Kerr modes with hopping on an infinite chain with third-neighbour bonds

The a are boson annihilation operators, with no limit on the numbers n = a†a. H is the sum of h over all shifts of the site numbers. Enclose the ground-state energy per site, e₀, for
  (a) h = 4a₁†a₁ + 3a₁†²a₁² − (8a₁ + a₂†a₁ + a₄†a₁ + h.c.)
  (b) h = −4a₁†a₁ + a₁†²a₁² − (4a₁ + 4a₂†a₁ + 2a₄†a₁ + h.c.)
  (c) h = 3a₁†²a₁² − (12a₁ + 3a₂†a₁ + a₄†a₁ + h.c.)
  (d) h = −2a₁†a₁ + 2a₁†²a₁² − (4a₁ + a₂†a₁ + 6a₄†a₁ + h.c.)

Bounds are rounded outwards (lower ones down, upper ones up). Percentages come from the rounded numbers as printed.

(a) With |A|² = A†A, put each term that changes the n's into a square:
  |a₁ − a₂|² = a₁†a₁ + a₂†a₂ − (a₂†a₁ + h.c.)
  |a₁ − a₄|² = a₁†a₁ + a₄†a₄ − (a₄†a₁ + h.c.)
  (2/3)|−4 + 3a₁|² = 32/3 + 6a₁†a₁ − (8a₁ + h.c.)
Since a†²a² = n(n − 1), what is left, up to shifts, is −32/3 and a function of each whole number n:
  3n₁(n₁ − 1) − 6n₁ ≥ −6, at n₁ = 1
The squares are nonnegative, so adding all this gives e₀ ≥ −50/3 ≥ −16.6667.

For an upper bound, take coherent states with α = (1.2) in every cell, which replace each a and a† by its α. Then ⟨h⟩ = 4·1.44 + 3·2.0736 − 16·1.2 − 2·1.44 − 2·1.44 = −12.9792.

Hence −16.6667 ≤ e₀ ≤ −12.9792, a gap of 28% of the trial energy's depth below the vacuum (at 0).

(b) Take
  4|a₁ − a₂|² = 4a₁†a₁ + 4a₂†a₂ − (4a₂†a₁ + h.c.)
  2|a₁ − a₄|² = 2a₁†a₁ + 2a₄†a₄ − (2a₄†a₁ + h.c.)
  (4/3)|−3 + a₁|² = 12 + (4/3)a₁†a₁ − (4a₁ + h.c.)
What is left, up to shifts, is −12 and
  n₁(n₁ − 1) − (52/3)n₁ ≥ −84, at n₁ = 9
So e₀ ≥ −96.

For an upper bound, take coherent states with α = (3) in every cell. Then ⟨h⟩ = −4·9 + 81 − 8·3 − 8·9 − 4·9 = −87.

Hence −96 ≤ e₀ ≤ −87, a gap of 10% of the trial energy's depth below the vacuum (at 0).

(c) Take
  3|a₁ − a₂|² = 3a₁†a₁ + 3a₂†a₂ − (3a₂†a₁ + h.c.)
  |a₁ − a₄|² = a₁†a₁ + a₄†a₄ − (a₄†a₁ + h.c.)
  (4/5)|−5 + 3a₁|² = 20 + (36/5)a₁†a₁ − (12a₁ + h.c.)
What is left, up to shifts, is −20 and
  3n₁(n₁ − 1) − (76/5)n₁ ≥ −138/5, at n₁ = 3
So e₀ ≥ −238/5 = −47.6.

For an upper bound, take coherent states with α = (1.5) in every cell. Then ⟨h⟩ = 3·5.0625 − 24·1.5 − 6·2.25 − 2·2.25 = −38.8125.

Hence −47.6 ≤ e₀ ≤ −38.8125, a gap of 23% of the trial energy's depth below the vacuum (at 0).

(d) Take
  |a₁ − a₂|² = a₁†a₁ + a₂†a₂ − (a₂†a₁ + h.c.)
  6|a₁ − a₄|² = 6a₁†a₁ + 6a₄†a₄ − (6a₄†a₁ + h.c.)
  2|−2 + a₁|² = 8 + 2a₁†a₁ − (4a₁ + h.c.)
What is left, up to shifts, is −8 and
  2n₁(n₁ − 1) − 18n₁ ≥ −50, at n₁ = 5
So e₀ ≥ −58.

For an upper bound, take coherent states with α = (2) in every cell. Then ⟨h⟩ = −2·4 + 2·16 − 8·2 − 2·4 − 12·4 = −48.

Hence −58 ≤ e₀ ≤ −48, a gap of 21% of the trial energy's depth below the vacuum (at 0).